Searching for the best lower bound from a fixed number of operators: one C–H σ bond and one C–N σ bond of diaziridine with its C–H5 bond stretched to 2.40 Å

Diaziridine (CH₄N₂, SMILES C1NN1, with its heavy atoms numbered from the left), with its C–H5 bond stretched from 1.09 to 2.40 Å. Bond lengths in Å: C–N3 1.43. We keep 4 electrons in 4 atom-centred combinations of RHF/def2-SVP orbitals, and freeze the other 20. They are 1 = sp(C→N3), 2 = sp(N3→C), 3 = sp(C→H5), 4 = s(H5).

Let a_p and b_p remove an up and a down electron from orbital p, and E_pq = a_p†a_q + b_p†b_q. Then H = Σ h_pq E_pq + ½ Σ (pq|rs) (E_pq E_rs − δ_qr E_ps) is defined by these rounded integrals, with h_pq = h_qp and (pq|rs) = (qp|rs) = (rs|pq). Any others are set to zero. That can drop small repulsion integrals. With that and the rounding, this H is only a model of the active space. Energies are in millihartree.
h11 = −1664, h22 = −1677, h33 = −1546, h44 = −1125, h12 = −462, h13 = −87, h14 = 1, h23 = 13, h24 = −7, h34 = −44
(11|11) = 777, (11|22) = 506, (11|33) = 566, (11|44) = 223, (22|22) = 906, (22|33) = 359, (22|44) = 184, (33|33) = 611, (33|44) = 268, (44|44) = 583
(12|12) = 16, (13|13) = 49, (23|23) = 3, (34|34) = 7
(11|12) = 23, (11|13) = 19, (11|24) = −2, (11|34) = −26, (22|12) = 10, (22|13) = 9, (22|14) = 5, (22|23) = −24, (22|24) = −4, (22|34) = −19, (33|12) = −3, (33|13) = 23, (33|14) = −2, (33|23) = 7, (33|34) = −15, (44|13) = 9, (44|14) = −4, (44|23) = 3, (44|24) = 3, (44|34) = −7
(12|13) = 4, (13|14) = −4, (13|23) = −3, (13|24) = 2

E₀ is the lowest energy of this finite-basis H for 4 electrons with total spin 0. ⟨H⟩ is linear in the moments γ_pq = ⟨E_pq⟩ and Γ(pq|rs) = ⟨E_pq E_rs⟩ − δ_qr γ_ps, the spin-free one- and two-electron reduced density matrices (RDMs). As H is real, we can take the state to be real, with γ_pq = γ_qp and Γ(pq|rs) = Γ(rs|pq) = Γ(qp|sr). Minimizing ⟨H⟩ over all values of the moments that meet a chosen set of necessary conditions is a semidefinite program, and gives a lower bound (the variational 2-RDM method, or bootstrap).

Our operators are the excitations E_pq, the triplet excitations M_pq = √6 b_p†a_q, the singlet pairs S_pq = b_q a_p + b_p a_q, the triplet pairs T_pq = √6 a_q a_p, the hole pairs S† and T†, and c_p = √2 a_p and c†. The square roots only clear fractions. Averaging a state over all directions of its spin leaves γ and Γ unchanged, so we always do so, for trial states too. Then γ and Γ determine the averages of our operators' products. Normal ordering gives
⟨E_pq†E_rs⟩ = δ_pr γ_qs + Γ(qp|rs)
⟨M_pq†M_rs⟩ = 3δ_pr γ_qs − Γ(qp|rs) − 2Γ(qs|rp)
⟨S_pq†S_rs⟩ = Γ(pr|qs) + Γ(ps|qr)
For holes, add 2δ_pq w_rs + 2δ_rs w_pq − δ_ps w_rq − δ_rq w_ps to each Γ(pq|rs), where w = δ − γ.

The N-representability conditions that we impose are:
- Sum rules, two for the number of electrons and one for the total spin: R = Σ γ_pp − 4, R_pq = Σ_r Γ(pq|rr) − 3γ_pq and V_pq = Σ_r Γ(pr|rq) are zero.
- Box bounds: 0 ≤ γ_pp ≤ 2, 0 ≤ Γ(pp|qq) ≤ 4, and any other γ is within ±1 and Γ within ±2.
- ⟨A†A⟩ ≥ 0 for each single operator A above.
- The square O†O has ⟨O†O⟩ ≥ 0 for every real combination O of the operators in a chosen basis, so that their moment matrix ⟨A†B⟩ is positive semidefinite. It has a block for each type of operator, and the constant 1 counts as type E. Complete blocks give the P (S, T), Q (S†, T†) and G (E, M) conditions.

This H is small enough to diagonalize, so we do that first. To make a trial state, we take the main kets of the exact lowest state, and optimize and round their amplitudes. This trial state, which we don't normalize, gives an upper bound. In its kets, pq creates the singlet pair a_p†b_q† + a_q†b_p†, and pp creates a_p†b_p†.
ψ = 50|12 34⟩ + 48|22 34⟩ + 34|11 34⟩ + 26|12 44⟩ + 23|22 44⟩ + 22|22 33⟩ + 20|11 44⟩ + 20|12 33⟩ + 13|11 33⟩ − 3|11 24⟩ + 3|14 22⟩ + 2|13 24⟩ − 2|24 33⟩
Its energy is U ≈ −4760.520, and its correlation energy, counted from the determinant of its most occupied natural orbitals, is 76. The orbitals hold 0.87, 1.14, 0.96 and 1.04 electrons, each rounded separately. By the gap we mean U minus the lower bound, and by a gain or loss a rise or fall of the lower bound. We also solve with complete blocks beforehand, and use that bound and E₀ to judge our progress and decide when to stop.

We start with the operators that act only within orbitals {1, 2}:
Block E: 1, E11, E12, E21, E22
Block M: M11, M12, M21, M22
Block S: S11, S12, S22
Block S†: S11†, S12†, S22†
Block T: T12
Block T†: T12†
Block c: c1, c2
Block c†: c1†, c2†
The bound is then −5704.

We may add 6 operators, and want the smallest gap. We first choose them greedily. At each step we look for single operators or small groups that would rule out the current minimizer, and shortlist them, mainly by cheap estimates that use ψ. We try each candidate by solving again, and keep the one that raises the bound most per operator. Those that we show or work through are picked afterwards: the winner, and a sample that favours large gains and violations. Choices are made before rounding, and ties or very near ties are broken arbitrarily. Gains, losses and computed bounds follow from the rounded gaps, so a very small gain or loss shows as zero. Moments, matrix entries, weights and other diagnostics are each rounded from unrounded values, so they can disagree in the last digits, or show as zero when small. Numbers are computed in floating point unless they are called proved. Proved bounds are rounded outwards, and the windows between them come from the printed numbers. By the minimizer we mean the optimal moments, taken near their analytic centre if they aren't unique.

The dual solution is a certificate: it writes ⟨H⟩ as the bound plus nonnegative terms, such as weighted squares. A term's slack is its value in ψ, so the slacks add up to the gap and show where the bound, or ψ, falls short. In a tight certificate, an operator's square can therefore have a large weight only if the operator nearly annihilates ψ. A certificate's split into squares isn't unique, so squares that we quote in different places can come from different splits.

Step 1. The gap is 943. We try 51 candidates, and show 8.
Terms with most slack, taking at most one from each block: 51(2 − Γ(22|23)) has 103; 49(2 + Γ(13|13)) has 98.
(a) The minimizer has Γ(22|23) = 2 (−0.01 in ψ; coefficient −48 in ⟨H⟩, counting every term with this moment), γ23 = −1 (−0.02 in ψ; coefficient 26 in ⟨H⟩), γ22 = 1.03, γ33 = 1, Γ(22|22) = 0.44, Γ(22|33) = 2 and Γ(23|32) = −1. For O = M23 + 0.9 M22,
⟨O†O⟩ = [3γ33 − 2Γ(22|33) − Γ(23|32)] + 0.81[3γ22 − 3Γ(22|22)] + 1.8[3γ23 − 3Γ(22|23)] = 0.00 + 1.43 − 16.20 = −14.77, against 2.5 in ψ.
Adding M23 would constrain Γ(22|23), γ13, Γ(13|22), γ23 and Γ(12|31), whose box-bound terms have slack 103 + 58 + 39 + 26 + 9 = 235. It gains 129.
(b) The minimizer has γ13 = 1 (0.04 in ψ; coefficient −174 in ⟨H⟩), Γ(12|23) = 0.5 (−0.03 in ψ; coefficient 0 in ⟨H⟩), γ11 = 0.97, γ12 = 0.98 and Γ(12|21) = 0.59. For O = E23 − 0.7 E21 + 0.6,
⟨O†O⟩ = [γ33 + Γ(23|32)] + 0.49[γ11 + Γ(12|21)] + 0.36 − 1.4[γ13 + Γ(12|23)] + 1.2γ23 − 0.84γ12 = 0.00 + 0.76 + 0.36 − 2.10 − 1.20 − 0.82 = −3.00, against 0.66 in ψ.
Adding E23 would constrain Γ(22|23), γ13 and γ23, whose box-bound terms have slack 103 + 58 + 26 = 187. It gains 157.
(c) For O = S22† − S23†,
⟨O†O⟩ = [4 − 4γ22 + 2Γ(22|22)] + [2 − γ22 − γ33 + Γ(22|33) + Γ(23|32)] − 2[2Γ(22|23) − 2γ23] = 0.76 + 0.97 − 12.00 = −10.27, against 1.0 in ψ.
Adding S23† would constrain Γ(22|23), γ13, Γ(13|22), γ23 and Γ(12|13), whose box-bound terms have slack 103 + 58 + 39 + 26 + 16 = 242. It gains 135.
Gains from other candidates: E33 → 118; M24 → 14; M32 → 131; S23 → 104; T24 → 0.
We keep E23, which moves an electron from sp(C→H5) to sp(N3→C).

In tables, O combines the new operators, and perhaps some already in the basis, so that its square has a negative average at the minimizer.

Step 2. The gap is 786. We try 51 candidates, and show 6.
Slack in each block or other part of the certificate, leaving out any that rounds to zero: box bounds 610, single operators 110, E 61, M 1, S 3, S† 1.
The off-diagonal moments that lower the minimizer's energy most, relative to ψ, are γ13 = 1 (0.04 in ψ; coefficient −174 in ⟨H⟩), Γ(13|13) = −2 (0.00 in ψ; coefficient 49 in ⟨H⟩), Γ(13|33) = −2 (0.01 in ψ; coefficient 46 in ⟨H⟩) and Γ(11|34) = 2 (0.66 in ψ; coefficient −52 in ⟨H⟩).
The minimizer has Γ(23|23) = −2 (0.00 in ψ; coefficient 3 in ⟨H⟩), γ22 = 1.03, γ33 = 1, Γ(22|22) = 0.44 and Γ(33|33) = 0. For O = S33† + 0.9 S22†,
⟨O†O⟩ = [4 − 4γ33 + 2Γ(33|33)] + 0.81[4 − 4γ22 + 2Γ(22|22)] + 3.6Γ(23|23) = 0.00 + 0.62 − 7.20 = −6.58, against 0.92 in ψ.
Adding S33† would constrain Γ(13|13), Γ(13|23) and Γ(23|23), whose box-bound terms have slack 98 + 12 + 6 = 116. It gains 113.
Other candidates:
add | O | ⟨O†O⟩ | in ψ | gain
E13 | E13 + 0.8 E21 − 0.8 E22 | −5.4 | 0.51 | 73
M33 | M33 + 0.9 M12 + 0.9 M21 | −12 | 2.6 | 12
M41 | M41 − 0.9 M11 | −9.3 | 2.6 | 12
M43, M44 | M43 − 0.8 M44 | −12 | 0.4 | 103
S33 | S33 − 0.7 S12 + 0.7 S22 | −11 | 0.3 | 114
We keep S33, which takes a singlet pair from sp(C→H5).

Step 3. The gap is 672. We try 51 candidates, and show 7.
Terms with most slack: 72(1 − γ13) has 69; the square of S13 with weight 165 has 62.
The minimizer has Γ(13|33) = −2 (0.01 in ψ; coefficient 46 in ⟨H⟩) and γ13 = 1 (0.04 in ψ; coefficient −174 in ⟨H⟩). For A = S13† and B = S33†,
⟨A†A⟩ = 2 − γ11 − γ33 + Γ(11|33) + Γ(13|31) = 0.02
⟨A†B⟩ = −2γ13 + 2Γ(13|33) = −6, ⟨B†B⟩ = 4 − 4γ33 + 2Γ(33|33) = 0
So O = A + B has ⟨O†O⟩ = −12, against 0.9 in ψ.
Adding S13† and S33† would constrain γ13 and Γ(13|33), whose box-bound terms have slack 69 + 16 = 85. They gain 88, and separately they gain 5 and 2.
Other candidates:
add | O | ⟨O†O⟩ | in ψ | gain
E13, E14 | E14 − 0.9 E13 + 0.7 E11 | −9.2 | 0.78 | 133
E33 | E33 − 0.6 E12 − 0.6 E21 | −2.3 | 0.29 | 79
M33 | M33 + 0.9 M12 + 0.9 M21 | −12 | 2.6 | 12
M34 | M34 + 0.9 M11 | −9.4 | 2.1 | 60
M42 | M22 + 0.9 M42 | −6.6 | 3.2 | 19
T23 | T12 + 0.6 T23 | −2.5 | 0.49 | 72
We keep E33, which counts the electrons in sp(C→H5). The new certificate has E33 in the square of E11 + 0.66 E22 + 0.38 E33 − 0.15 E12 + 0.14 E21 − 1.99, with weight 647, and its cross terms with E33 supply all of the coefficient −6 of Γ(12|33) in ⟨H⟩.

Step 4. The gap is 593. We try 50 candidates, and show 11.
(a) The minimizer has Γ(13|22) = 2 (0.05 in ψ; coefficient 18 in ⟨H⟩), Γ(12|31) = −1.89 (0.04 in ψ; coefficient 8 in ⟨H⟩), γ11 = 0.92, γ12 = 0.98, γ22 = 1.08, Γ(12|21) = 0.58, Γ(12|22) = 0.54, Γ(13|31) = −0.92 and Γ(22|22) = 0.50. For O = E31 + 0.7 E21 − 0.7 E22,
⟨O†O⟩ = [γ11 + Γ(13|31)] + 0.49[γ11 + Γ(12|21)] + 0.49[γ22 + Γ(22|22)] + 1.4Γ(12|31) − 1.4Γ(13|22) − 0.98[γ12 + Γ(12|22)] = 0.00 + 0.74 + 0.77 − 2.65 − 2.80 − 1.49 = −5.43, against 0.44 in ψ.
Adding E31 would constrain γ13, Γ(13|22), Γ(12|13) and Γ(13|33), whose box-bound terms have slack 67 + 30 + 16 + 16 = 129. It gains 163.
(b) The minimizer has Γ(12|31) = −1.89 (0.04 in ψ; coefficient 8 in ⟨H⟩) and Γ(11|13) = 1 (0.01 in ψ; coefficient 38 in ⟨H⟩). For A = E13, B = E11 and C = E12,
⟨A†A⟩ = γ33 + Γ(13|31) = 0.08
⟨A†B⟩ = γ13 + Γ(11|13) = 2, ⟨B†B⟩ = γ11 + Γ(11|11) = 1.26
⟨A†C⟩ = γ23 + Γ(12|31) = −2.45, ⟨B†C⟩ = γ12 + Γ(11|12) = 1.43, ⟨C†C⟩ = γ22 + Γ(12|21) = 1.66
So O = A − 0.7B + 0.7C has ⟨O†O⟩ = −6.1, against 0.54 in ψ.
Adding E13 would constrain γ13, Γ(13|22), Γ(12|13) and Γ(13|33), whose box-bound terms have slack 67 + 30 + 16 + 16 = 129. It gains 167.
(c) The minimizer has Γ(12|13) = −2 (0.02 in ψ; coefficient 8 in ⟨H⟩), γ33 = 1.00, Γ(11|11) = 0.34, Γ(22|33) = 1.08 and Γ(23|32) = −0.08. For O = S11† + S23†,
⟨O†O⟩ = [4 − 4γ11 + 2Γ(11|11)] + [2 − γ22 − γ33 + Γ(22|33) + Γ(23|32)] + 4Γ(12|13) = 1.00 + 0.92 − 8.00 = −6.08, against 1.7 in ψ.
Adding S23† would constrain γ13, Γ(13|22) and Γ(12|13), whose box-bound terms have slack 67 + 30 + 16 = 113. It gains 59.
Gains from other candidates: E32 → 50; M31 → 55; M32 → 65; M33 → 38; M34 → 60; M41, M42 and M44 → 89; S13† → 52; T23 → 70.
We keep E13, which moves an electron from sp(C→H5) to sp(C→N3).

Step 5. The gap is 426. We try 50 candidates, and show 14.
Slack by part: box bounds 290, single operators 13, E 101, M 1, S 21.
Terms with most slack: the square of E13 + 0.57 E22 + 0.46 E11 − 2.13 + … with weight 52 has 79; 178(1 − γ34) has 41; 16(2 + Γ(34|44)) has 39.
(a) The minimizer has Γ(12|32) = −1.08 (−0.01 in ψ; coefficient 0 in ⟨H⟩), Γ(11|33) = 0.85, Γ(13|31) = −0.70 and Γ(22|22) = 0.58. For O = S13 + 0.8 S22,
⟨O†O⟩ = [Γ(11|33) + Γ(13|31)] + 1.28Γ(22|22) + 3.2Γ(12|32) = 0.15 + 0.74 − 3.46 = −2.57, against 1.1 in ψ.
Adding S13 gains 50.
(b) The minimizer has Γ(11|34) = 2 (0.66 in ψ; coefficient −52 in ⟨H⟩) and Γ(33|34) = 1 (0.34 in ψ; coefficient −30 in ⟨H⟩). For A = E34, B = E11, C = E33 and D = E12,
⟨A†A⟩ = γ44 + Γ(34|43) = 1.99
⟨A†B⟩ = Γ(11|34) = 2, ⟨B†B⟩ = γ11 + Γ(11|11) = 1.13
⟨A†C⟩ = γ34 + Γ(33|34) = 2, ⟨B†C⟩ = Γ(11|33) = 0.85, ⟨C†C⟩ = γ33 + Γ(33|33) = 1.01
⟨A†D⟩ = Γ(12|43) = 0, ⟨B†D⟩ = γ12 + Γ(11|12) = 1.37, ⟨C†D⟩ = Γ(12|33) = 0.98, ⟨D†D⟩ = γ22 + Γ(12|21) = 1.72
So O = A − 0.9B − 0.8C + 0.6D has ⟨O†O⟩ = −3.8, against 0.87 in ψ.
Adding E34 would constrain γ34, Γ(11|34) and Γ(22|34), whose box-bound terms have slack 41 + 29 + 9 = 79. It gains 79.
(c) The minimizer has Γ(11|14) = −2 (0.01 in ψ; coefficient 0 in ⟨H⟩), γ11 = 0.85, Γ(11|11) = 0.28, Γ(11|44) = 0.85 and Γ(14|41) = −0.15. For O = M41 − 0.9 M11,
⟨O†O⟩ = [3γ11 − 2Γ(11|44) − Γ(14|41)] + 0.81[3γ11 − 3Γ(11|11)] + 5.4Γ(11|14) = 1.00 + 1.39 − 10.80 = −8.41, against 2.6 in ψ.
Adding M41 would constrain Γ(14|22), Γ(11|24) and Γ(11|14), whose box-bound terms have slack 22 + 8 + 1 = 31. It gains 12.
Gains from other candidates: E14 → 63; E24 → 54; E41 → 54; M34 → 60; M43 → 59; M43 and M44 → 97; S14 → 2; S23 → 39; S23† → 26; T34 → 0; T34† → 0.
We keep E34, which moves an electron from s(H5) to sp(C→H5).

Step 6. The gap is 347. We try 44 candidates.
Off the diagonal, the energy is lowered most by γ13 = 0.53 (0.04 in ψ; coefficient −174 in ⟨H⟩), Γ(11|34) = 1.50 (0.66 in ψ; coefficient −52 in ⟨H⟩), γ34 = 1 (0.77 in ψ; coefficient −88 in ⟨H⟩) and Γ(14|22) = −2 (0.02 in ψ; coefficient 10 in ⟨H⟩).
As a check, we then solve for each operator not yet in block E, with these gains: E14 → 57; E24 → 70; E31 → 40; E32 → 30; E41 → 54; E42 → 43; E43 → 81; E44 → 0.
And for each not yet in block M: M13 → 19; M14 → 11; M23 → 26; M24 → 15; M31 → 19; M32 → 37; M33 → 7; M34 → 19; M41 → 12; M42 → 20; M43 → 17; M44 → 7.
And for each not yet in block S: S13 → 50; S14 → 7; S23 → 39; S24 → 32; S34 → 16; S44 → 14.
And for each not yet in block S†: S13† → 37; S14† → 2; S23† → 26; S24† → 7; S33† → 2; S34† → 10; S44† → 0.
And for each not yet in block T: T13 → 23; T14 → 0; T23 → 16; T24 → 0; T34 → 0.
And for each not yet in block T†: T13† → 0; T14† → 0; T23† → 1; T24† → 0; T34† → 0.
And for each not yet in block c: c3 → 21; c4 → 2.
The best of these is also the best of our candidates. We keep E43, which moves an electron from sp(C→H5) to s(H5).

With 6 operators added, the bound is −5026.0 and the gap is 265.5.

Later choices can make earlier ones redundant, so we next try swaps. We take out each of the added operators in turn, try up to 20 likely others in its place, and list the best of them. For up to seven rounds we make the best swap, unless it gains very little. After the first round, a table may show only the best swap and a random sample of the others.

Swap 1. The gap is 265.5.
Terms with most slack: the square of E13 + 0.62 E22 + 0.47 E11 − 2.35 + … with weight 52 has 79; 11(2 + Γ(14|22)) has 22.
take out | gap without it | put in | gap then
E13 | 433 | E31 | 275.6
E23 | 395 | E32 | 260.8
E33 | 530 | E44 | 265.5
E34 | 363 | S34 | 292.8
E43 | 347 | E24 | 276.9
S33 | 372 | E31 | 232.8
Without S33, the minimizer has Γ(13|13) = −2 (0.00 in ψ; coefficient 49 in ⟨H⟩), γ11 = 0.86, γ33 = 0.99 and Γ(13|31) = −0.69. For O = E13 + E31,
⟨O†O⟩ = [γ33 + Γ(13|31)] + [γ11 + Γ(13|31)] + 2Γ(13|13) = 0.30 + 0.17 − 4.00 = −3.53, against 1.0 in ψ.
We swap S33 for E31.

Swap 2. The gap is 232.8.
Slack by part: box bounds 144, E 88, M 1.
take out | gap without it | put in | gap then
E13 | 372 | S33† | 265.6
E23 | 370 | E32 | 224.3
E31 | 372 | S33 | 265.5
E33 | 536 | E44 | 232.8
E43 | 322 | E14 | 248.3
Without E23, the minimizer has Γ(23|33) = −2 (0.01 in ψ; coefficient 14 in ⟨H⟩), Γ(22|23) = 2 (−0.01 in ψ; coefficient −48 in ⟨H⟩), γ23 = −0.63 (−0.02 in ψ; coefficient 26 in ⟨H⟩), γ22 = 1.13, γ33 = 0.93, Γ(22|22) = 0.54, Γ(22|33) = 1.06, Γ(23|32) = −0.93 and Γ(33|33) = 0.07. For O = E32 + 0.8 E33 − 0.6 E22,
⟨O†O⟩ = [γ22 + Γ(23|32)] + 0.64[γ33 + Γ(33|33)] + 0.36[γ22 + Γ(22|22)] + 1.6[γ23 + Γ(23|33)] − 1.2Γ(22|23) − 0.96Γ(22|33) = 0.20 + 0.64 + 0.60 − 4.21 − 2.40 − 1.02 = −6.19, against 0.87 in ψ.
We swap E23 for E32.

Swap 3. The gap is 224.3.
Off the diagonal, the energy is lowered most by Γ(22|23) = 0.81 (−0.01 in ψ; coefficient −48 in ⟨H⟩), Γ(14|22) = −2 (0.02 in ψ; coefficient 10 in ⟨H⟩), Γ(22|24) = 2 (−0.01 in ψ; coefficient −8 in ⟨H⟩) and Γ(13|14) = 2 (0.00 in ψ; coefficient −8 in ⟨H⟩).
take out | gap without it | put in | gap then
E13 | 373 | S33 | 260.8
E31 | 378 | S33 | 260.8
E32 | 370 | E23 | 232.8
E33 | 533 | E44 | 224.3
E34 | 327 | E42 | 249.8
E43 | 311 | E14 | 231.9
These swaps would gain very little, if anything, so we stop.

A greedy search favours the blocks that it has already opened. So for each block that lacks more than 4 operators at the start, we also try filling it first, and using the others only once it stops gaining. In both stages we undo any last steps that gain little per operator. These are the operators picked, with the gap after each:
Block E first: E23 → 786; E13 and E31 → 604; E33 → 400; E14 → 320; E24 → 198.7.
Block M first: M32 → 812; M23 → 687; M34 → 627; M14, M31 and M44 → 448.
Block S first: S33 → 829; S23 → 709; S13 → 628; S14, S34 and S44 → 484.
Block S† first: S23† → 808; S33† → 676; S13† → 587; S24†, S34† and S44† → 402.
Block T first: T13, T24 and T34 → 893; T23 → 869; T14 → 736; S23† → 575.
Block T† first: T13† → 913; T14† → 895; T23†, T24† and T34† → 736; S23† → 575.
We also try a beam search, with a tighter shortlist. It extends each basis by only its most promising candidates, and keeps the best four such bases of each size, counting those with equal gaps as one. It picks these, with the gap after each: S23† → 808; E44 → 686; E13 and E31 → 426; E34 → 347; E43 → 260.2.

We can also work downwards, by completing blocks and then repeatedly dropping the new operators that the certificate needs least, until few enough are left:
blocks completed | new operators | gap with them all | left after pruning | gap
E | 12 | 34.6 | E13, E31, E32, E33, E34, E43 | 224.3
M | 12 | 41.4 | M14, M24, M33, M34, M41, M43 | 541
S | 7 | 245.7 | S13, S14, S23, S33, S34, S44 | 484
S† | 7 | 244.6 | S13†, S23†, S24†, S33†, S34†, S44† | 402
all | 52 | 1.564 | E13, E31, E33, E34, M33, M34 | 349

The best choice that we kept is E13, E14, E23, E24, E31 and E33, with a gap of 198.7 against the greedy 265.5. It has 3 operators in common with the greedy choice.

Completing every block, which gives all of P, Q and G, would leave a gap of 1.564. Adding the T1 and T2 conditions as well, ⟨O†O + OO†⟩ ≥ 0 for every cubic O, would leave 0.382.

For a proof in whole numbers, we take the conditions that we chose, and leave out operators or split blocks wherever that loses little. We then search for whole numbers near their sum-of-squares certificate for 2⟨H⟩, by lattice reduction and simulated annealing. Each Gram matrix Z below is given by its lower triangle. It is positive semidefinite, since in Gaussian elimination every pivot is positive, and so Σ Z_AB ⟨A†B⟩ ≥ 0.

1: 6786
E11: −2687 1556
E22: −2574 826 1193
E33: −1658 644 476 594
E12: 68 −372 161 −68 272
E13: 92 −48 −78 13 18 112
E23: 80 −6 −54 8 0 37 92
E21: −40 176 −98 62 −137 −5 0 76
E24: 18 −10 −14 −6 0 4 −24 0 72
E14: −30 8 18 4 0 −32 0 0 43 58
E31: −179 68 78 15 13 49 −6 −10 4 −8 58
Pivots: 6786, 492, 141, 12, 10, 17, 10, 0.69, 4.6, 0.86, 0.16

M11: 195
M12: −160 133
M21: 65 −51 25
Pivots: 195, 1.7, 0.16

Sum rules: −673 R − 123 R11 + 36 R13 − 16 R14 − 201 R22 + 12 R23 + 12 R24 − 33 R33 − 76 R34 + 569 R44 − 72 V11 − 86 V12 − 86 V22 + 48 V34 + 14 V44
Subtract the averages of all these from 2⟨H⟩. For example, these coefficients of 2⟨H⟩ split as follows:
γ12: −1848 = −884 (E) − 960 (M) − 4 (remainder)
γ13: −348 = −240 (E) − 108 (sum rules)
γ34: −176 = −112 (E) + 228 (sum rules) − 292 (remainder)
Γ(11|12): 92 = −392 (E) + 570 (M) − 86 (sum rules)
Γ(11|34): −104 = −76 (sum rules) − 28 (remainder)
Γ(12|21): 32 = 348 (E) − 158 (M) − 158 (sum rules)
Γ(12|22): 40 = 126 (E) − 86 (sum rules)
Γ(13|31): 98 = 170 (E) − 72 (sum rules)
Γ(22|34): −76 = −76 (sum rules)
Γ(33|34): −60 = −28 (sum rules) − 32 (remainder)
The remainder is −9478 − 4γ12 − 292γ34 + Γ(11|11) − 28Γ(11|34) + 6Γ(23|23) + 50Γ(33|33) − 32Γ(33|34) + 14Γ(34|34), which by the box bounds is at least −9934.
So E₀ ≥ −9934/2. The computed bound was −4959.2, so this shorter proof gives up 7.8.

With the trial state, we have proved −4967.0 ≤ E₀ ≤ −4760.5, a window of 206.5, or 2.7 times ψ's correlation energy. Our earlier diagonalization gave E₀ ≈ −4760.9, so the lower bound is off by 206.1 and the upper by 0.4.